Bose–Bose mixture on the ruby lattice at filling 1/4 + 1/4

Each site of the infinite ruby lattice (the 3.4.6.4 tiling) holds any number of bosons a and b, with n = n_a + n_b. A site has 2 hexagon bonds and 2 triangle bonds.
H = −Σ_hexagon K_ij − Σ_triangle K_ij + Σ u_i, with K_ij = a_i†a_j + b_i†b_j + h.c. and u = 4n_a(n_a − 1) + 4n_b(n_b − 1) − 4n_a n_b.
Bound e, the lowest energy per site at mean density ⟨n_a⟩ = 1/4 and ⟨n_b⟩ = 1/4.

Bounds and percentage ranges are rounded outwards (lower ends down, upper ends up). Gaps and other percentages come from the printed numbers.

Anderson's bound writes H as a sum of overlapping cluster Hamiltonians h, each at least its lowest level. A chemical potential handles the density: replacing u by v = u + 5.12n shifts e by 2.56. Each h conserves N = Σ n, so small N can be diagonalized (levels at or near the minimum are rounded down, to certified floors). For the tail of large N, h is bounded by a sum of one-site floors, since ±K_ij ≤ n_i + n_j, and minimizing over the composition gives u ≥ n² − 4n.
A hexagon bond has h = −K₁₂ + ¼(v₁ + v₂). On |a, b⟩, |ab, 0⟩ (symmetrized) it is [2.56, −2; −2, 1.56]. For N = 0…5 the lowest levels, with their (N_a, N_b), are 0, 0.28 (1, 0), −0.0016 (1, 1), 0.55 (2, 1), 0.596 (2, 2), 1.633 (3, 2). For whole n the floor is 0.25n² − 0.72n ≥ 0.6n − 1.71 on each end, so h ≥ 0.6N − 3.42, which is at least 0.18 from N = 6 on.
A triangle bond has the same h as a hexagon bond.
So e ≥ −2.56 − 0.0016 − 0.0016 ≥ −2.564.

Trial states bound e from above. The best Gutzwiller product of one-site states that was found has probabilities P(0), P(1), … ≈ 0.616, 0.278, 0.095, 0.010, 0.001, <0.001, … with |⟨a⟩| = 0.47 and |⟨b⟩| = 0.47. From its unrounded amplitudes, on-site energy −0.2779 and hopping −1.797 give e ≤ −2.074. Products of clusters of 2 sites, holding 1/6 of the hexagon bonds and 1/3 of the triangle bonds, give −2.083. Those of 3 sites, holding all the triangle bonds, give −2.097.

In the table, a cluster's bonds first have equal weights within a class, each with its share of its ends. Then each u, n_a, n_b and bond gets its own weight. The chemical potential is optimized for every entry. Sectors up to the listed N (lower for a row's smaller clusters) are certified one by one, on symmetric states, which hold the lowest level by Perron–Frobenius. Gaps from the reweighted bounds to −2.097 are relative to T = 1.80, the size of the hopping energy in the cluster product.
clusters | sites | N ≤ | states in the largest sector | e ≥ (equal) | e ≥ (reweighted) | gap | seconds
bonds | 2, 2 | 18 | 50 | −2.562 | −2.562 | 26% | 1
pairs of adjacent bonds of one class | 3, 3 | 12 | 400 | −2.424 | −2.415 | 18% | 7
triangles + hexagon bonds | 3, 2 | 10 | 78 | −2.562 | −2.476 | 21% | 0.4
4-rings | 4 | 15 | 4950 | −2.343 | −2.343 | 14% | 6

At the optimum the 4-site cluster has N = 2, and P(n) ≈ 0.612, 0.276, 0.112, <0.001, …, against 0.618, 0.275, 0.097, 0.009, 0.001, <0.001, … in the cluster product. Thus −2.343 ≤ e ≤ −2.097, and the Gutzwiller bound is too high by 1.2% to 15% of T.

With the hopping scaled by s, using reweighted pairs of adjacent bonds of one class:
s | e ≥ | Gutzwiller e ≤
1/4 | −1.141 | −0.999
1/2 | −1.501 | −1.242
3/4 | −1.944 | −1.637
5/4 | −2.898 | −2.531
3/2 | −3.387 | −2.999
2 | −4.373 | −3.954
As e is concave in s, the true hopping energy at s = 1 is at least (−4.373 + 2.097)/1 = −2.276 and at most (−2.097 + 1.141)/0.75 < −1.274.